Bottom of the lowest band, from local energies, in a face-centred orthorhombic lattice with space group Fmmm

A particle in the infinite continuum has H = −∇² + V, where

V = 0.8 C₁
C₁ = cos x cos y cos z

The coordinates are the phases bᵢ·r of the conventional cell's reciprocal basis, so ∇² = ∂x² + 1.5∂y² + 0.5∂z², with energies in units of ħ²b₁²/2m. Reciprocal vectors G = (h, j, l) have integer entries that are all even or all odd, and |G|² = h² + 1.5j² + 0.5l². Bound the least energy E₀, which is measured from V's mean.

Bounds are rounded outwards (lower ones down, upper ones up). Percentages come from the printed numbers.

Term by term, V ≥ v = −(0.8×1) = −0.8. To improve on E₀ ≥ −0.8, write H = (∇ + ∇S)†·(∇ + ∇S) + ε, with S real and periodic. Here ε = V + ∇²S − |∇S|² is the local energy of exp(−S). The first term is nonnegative and annihilates exp(−S), so min ε ≤ E₀ ≤ max ε (Barta).

Build S from C₁. Each symmetrized wave C below has −∇²C = tC, so its coefficient in ∇Cᵢ·∇Cⱼ is that in CᵢCⱼ times (tᵢ + tⱼ − t)/2.

wave | t | size at most
C₁ | 3 | 1
C₂ = cos 2z | 2 | 1
C₃ = cos 2x | 4 | 1
C₄ = cos 2x cos 2z | 6 | 1
C₅ = cos 2y | 6 | 1
C₆ = cos 2y cos 2z | 8 | 1
C₇ = cos 2x cos 2y | 10 | 1
C₈ = cos 2x cos 2y cos 2z | 12 | 1

C₁² = 1/8 + (1/8) C₂ + (1/8) C₃ + (1/8) C₄ + (1/8) C₅ + (1/8) C₆ + (1/8) C₇ + (1/8) C₈, so |∇C₁|² = 3/8 + (1/4) C₂ + (1/8) C₃ − (1/8) C₆ − (1/4) C₇ − (3/8) C₈

For S = s₁C₁, ε has mean −0.375 s₁², and its terms include C₁ times 0.8 − 3 s₁.

The coefficient 4/15 would make ∇²S cancel V. Tuned for a term-by-term estimate, S = 0.27 C₁ gives
ε = −0.0273375 − 0.01 C₁ − 0.018225 C₂ − 0.0091125 C₃ + 0.0091125 C₆ + 0.018225 C₇ + 0.0273375 C₈.
The waves add up to at most 0.09202 in size, so E₀ ≥ −0.1194.

Tuned for the true minimum, S = 0.25 C₁ gives
ε = −0.0234375 + 0.05 C₁ − 0.015625 C₂ − 0.0078125 C₃ + 0.0078125 C₆ + 0.015625 C₇ + 0.0234375 C₈.
At (0, π/2, 0), ε ≈ −0.0938, and subdivision proves −0.1005 ≤ ε ≤ 0.051 everywhere.

Since min ε is concave in S, it can be maximized numerically, and then proved by subdivision. The listed waves join S in order of their terms' sizes in the last ε above. The shortfall is measured from the upper end of −0.0268299 ≤ E₀ ≤ −0.0268298, which Ritz's method and a Schur complement give in 772 fully symmetric functions (the ground state is positive, so it has that symmetry).

waves in S | rounded coefficient of C₁ | E₀ ≥ | relative shortfall | time
C₁ | 0.25 | −0.1004 | 274% | 58 ms
+ C₂, C₈ | 0.26 | −0.0528 | 97% | 0.2 s
+ C₃, C₆, C₇ | 0.27 | −0.0303 | 13% | 0.7 s
+ C₄, C₅ | 0.27 | −0.0300 | 12% | 1.1 s
+ 8 more from the previous row's ε | 0.27 | −0.02704 | 0.78% | 0.7 s
+ 16 more from the previous row's ε | 0.27 | −0.026847 | 0.064% | 1.1 s

The dual of the first row minimizes the energy over densities subject only to the uncertainty relation ⟨−∇²⟩ ≥ (9/4) ⟨C₁⟩²/⟨3/8 + (1/4) C₂ + (1/8) C₃ − (1/8) C₆ − (1/4) C₇ − (3/8) C₈⟩. These means are uncertified:

mean of | relaxed density | ground state
C₁ | −0.24 | −0.07
−∇² | 0.089 | 0.027

Second-order perturbation theory gives −0.8²×(1/8)/3 ≈ −0.026667, which is provably too high, by about 0.61% of |E₀|.